The hyperfine ground state of a copper complex with 7 nuclei

A spin 1/2, S₁, has H = Σ A S₁·I (model values, MHz) with 1 × ¹H (I = 1/2, A = 15), 1 × ³⁵Cl (I = 3/2, A = 3), 4 × ¹H (I = 1/2, A = −10) and 1 × ⁶³Cu (I = 3/2, A = −20). Bound the lowest energy E₀.

Bounds are rounded outwards (lower ones down, upper ones up), term by term in the sums for δ. Errors come from the printed bounds.

E₀ is at least the sum of the minima of H's parts, and for spins a ≤ b a dot product lies between −a(b+1) and ab. Nucleus by nucleus, E₀ ≥ −15×(1/2)×(1/2 + 1) − 3×(1/2)×(3/2 + 1) − 4×10×(1/2)×(1/2) − 20×(1/2)×(3/2) = −40.

Call the groups' total spins S₂ to S₅. A star of bonds has no sign problem, so by Perron–Frobenius the ground state has each at its largest size, K = 1/2 for S₂, 3/2 for S₃, 4×1/2 = 2 for S₄ and 3/2 for S₅. Lieb–Mattis gives its total spin, S = |1/2 + 3/2 − 2 − 3/2 − 1/2| = 2. The collinear state gives E₀ ≤ −(1/2)×(15×1/2 + 3×3/2 + 10×2 + 20×3/2) = −31, and group by group E₀ ≥ −15×(1/2)×(1/2 + 1) − 3×(1/2)×(3/2 + 1) − 10×(1/2)×2 − 20×(1/2)×(3/2) = −40.

Slice the couplings into nested layers, each with one coupling to a sum of spins S(…):
  12 S₁·S₂ ≥ −12×(1/2)×(1/2 + 1) = −9
  3 S₁·S(2,3) ≥ −3×(1/2)×(2 + 1) = −4.5
  −10 S₁·S₄ ≥ −10×(1/2)×2 = −10
  −20 S₁·S₅ ≥ −20×(1/2)×(3/2) = −15
So E₀ ≥ −38.5.

The negative couplings give at least −25, and the positive ones can be treated better. For spin 1/2 and A > 0 the ground state has every group up and the central spin down, mixed with single flip-flops. Its energy is −ΣAK/2 − δ, where the secular equation reads δ = Σ A²K/(2ΣAK + 2δ − A). Here 2ΣAK = 24 and A²K = 15²×1/2 = 112.5, 3²×3/2 = 13.5. The right side falls with δ, so upper and lower bounds alternate, starting from half the largest A:
  δ ≤ 7.5 gives δ ≥ 112.5/24 + 13.5/36 ≥ 4.687 + 0.375 = 5.062
  δ ≥ 5.062 gives δ ≤ 112.5/19.124 + 13.5/31.124 ≤ 5.883 + 0.434 = 6.317
  δ ≤ 6.317 gives δ ≥ 112.5/21.634 + 13.5/33.634 ≥ 5.2001 + 0.4013 = 5.6014
  δ ≥ 5.6014 gives δ ≤ 112.5/20.2028 + 13.5/32.2028 ≤ 5.5686 + 0.4193 = 5.9879
So E₀ ≥ −25 − (24/4 + 5.9879) = −36.9879.

From above, couple spins of sizes a and b to c (a ⊗ b → c), step by step. In a coupled state Sᵢ acts as gᵢS(X) (projection theorem), with g = 1 at first. Joining X to Y adds the energy G times the product S(X)·S(Y), where G = Σ A gᵢgⱼ over the bonds between them:
  Align S(1,4,5) to 4: g = 1/8 for spin 1/2, 3/8 for spin 3/2 and 1/2 for spin 2, inner bonds −10×1 − 20×0.75 = −25.
  Align S(2,3) to 2: g = 1/4 for spin 1/2 and 3/4 for spin 3/2.
  S(1,4,5) with S(2,3), 4 ⊗ 2 → 2: product (6 − 20 − 6)/2 = −10, G = 15×(1/8)×(1/4) + 3×(1/8)×(3/4) = 0.75, energy −7.5.
So E₀ ≤ −25 − 7.5 = −32.5, with S = 2.

Diagonalizing 39 states certifies −33.315 ≤ E₀ ≤ −33.314 MHz. Measured from the upper end, and relative to the 2.314 that it gains below the collinear state, the errors are 289% for nuclei, 289% for groups, 224% for layers, 159% for δ and 35% for the coupled state. At total Sᶻ = 2, ⟨Sᶻ⟩ ≈ 0.372 for S₁, −0.320 for S₂, −0.998 for S₃, 1.714 for S₄ and 1.232 for S₅.